Building the Kantorovich potential of three electrons on 8 sites of a honeycomb lattice

A finite lattice model has three electrons, at most one per site. Along two unit vectors at 60°, the sites are A (2,0), B (3,0), C (0,1), D (1,1), E (3,1), F (1,2), G (2,2), H (2,3):

     A B
  C D   E
     F G
        H

The softened Coulomb pair energy 240/(r + 2) is rounded to w = 80, 64, 60, 52, 48, 44 at squared distances r² = 1, 3, 4, 7, 9, 12. The mean occupations are ρ = A 0.2, B 0.2, C 0.2, D 0.2, E 0.5, F 0.4, G 0.9, H 0.4. A plan is a mixture of configurations (lists of occupied sites) with these means, and V is the least mean repulsion of any plan. No quantum state with these occupations has less.

The pair energies are
   B  C  D  E  F  G  H
A 80 64 80 64 64 60 48
B    52 64 80 60 64 52
C       80 48 64 52 44
D          60 80 64 52
E             64 80 64
F                80 64
G                   80

Given any potential u on the sites, call a configuration's repulsion minus its sum of u its net energy. If c is the lowest of the 56 net energies, averaging gives V ≥ c + Σ u_i ρ_i. Start from the Fermi–Amaldi potential, 2/3 of Σ_{j≠i} w_ij ρ_j, rounded: u = A 117, B 121, C 102, D 123, E 116, F 122, G 101, H 113. The lowest is BDH, with c = 168 − 121 − 123 − 113 = −189, so V ≥ −189 + 335.5 = 146.5.

If every lowest configuration has at most k electrons in a set S, but ρ(S) > k, raising u on S by δ gains δ(ρ(S) − k), until a fuller configuration ties. Each step scans many sets for an S with a large gain. It lists the configurations that are lowest, then one that ties with them soonest and its present net energy.
1. S = G has ρ = 0.9 but gets none from BDH. BCG has 1 there, at 168 − 121 − 102 − 101 = −156, so δ = 33. Now u = (117, 121, 102, 123, 116, 122, 134, 113), c = −189, V ≥ 176.2.
2. S = EFG has ρ = 1.8 but gets at most 1 from BCG, BDH. BFG has 2 there, at 204 − 121 − 122 − 134 = −173, so δ = 16. Now u = (117, 121, 102, 123, 132, 138, 150, 113), c = −205, V ≥ 189.
3. S = GH has ρ = 1.3 but gets 1 from BCG, BFG. AGH has 2 there, at 188 − 117 − 150 − 113 = −192, so δ = 13. Now u = (117, 121, 102, 123, 132, 138, 163, 126), c = −218, V ≥ 192.9.
4. S = EFH has ρ = 1.3 but gets at most 1 from AGH, BCG, BFG. EFH has 3 there, at 192 − 132 − 138 − 126 = −204, so δ = 14/2 = 7. Now u = (117, 121, 102, 123, 139, 145, 163, 133), c = −225, V ≥ 195.
5. S = DEG has ρ = 1.6 but gets 1 from AGH, BFG, EFH. CEG has 2 there, at 180 − 102 − 139 − 163 = −224, so δ = 1. Now u = (117, 121, 102, 124, 140, 145, 164, 133), c = −226, V ≥ 195.6.
6. S = D has ρ = 0.2 but gets none from AGH, BFG, CEG, EFH. DGH has 1 there, at 196 − 124 − 164 − 133 = −225, so δ = 1. Now u = (117, 121, 102, 125, 140, 145, 164, 133), c = −226, V ≥ 195.8.
7. S = ADEFG has ρ = 2.2 but gets 2 from AGH, BFG, CEG, DGH, EFH. DEG has 3 there, at 204 − 125 − 140 − 164 = −225, so δ = 1. Now u = (118, 121, 102, 126, 141, 146, 165, 133), c = −228, V ≥ 196.

The lowest configurations can now be mixed into ρ, and such a plan attains the bound:
probability | configuration | repulsion | sum of u
0.2 | AGH | 60 + 48 + 80 = 188 | 416
0.2 | BFG | 60 + 64 + 80 = 204 | 432
0.2 | CEG | 48 + 52 + 80 = 180 | 408
0.1 | DEG | 60 + 64 + 80 = 204 | 432
0.1 | DGH | 64 + 52 + 80 = 196 | 424
0.1 | EFG | 64 + 80 + 80 = 224 | 452
0.1 | EFH | 64 + 64 + 64 = 192 | 420
Hence V = 0.2·188 + 0.2·204 + 0.2·180 + 0.1·204 + 0.1·196 + 0.1·224 + 0.1·192 = 196, which is 55.76 below the mean field, Σ_{i<j} w_ij ρ_i ρ_j = 251.76. Relative to that 55.76, the gap was 89% initially, 13% after step 2, 1.8% after step 4 and 0.36% after step 6.

An error in the potential leaves the bound valid, at this price:
change | a lowest configuration | change in c | change in Σ u_i ρ_i | loss
u_G + 5 | AGH | −5 | 4.5 | 0.5
u_G − 5 | EFH | 0 | −4.5 | 4.5
u_F + 5 | BFG | −5 | 2 | 3
u_F − 5 | AGH | 0 | −2 | 2
u_A + 5 | AGH | −5 | 1 | 4
u_A − 5 | BFG | 0 | −1 | 1
u_C + 5 | CEG | −5 | 1 | 4
u_C − 5 | AGH | 0 | −1 | 1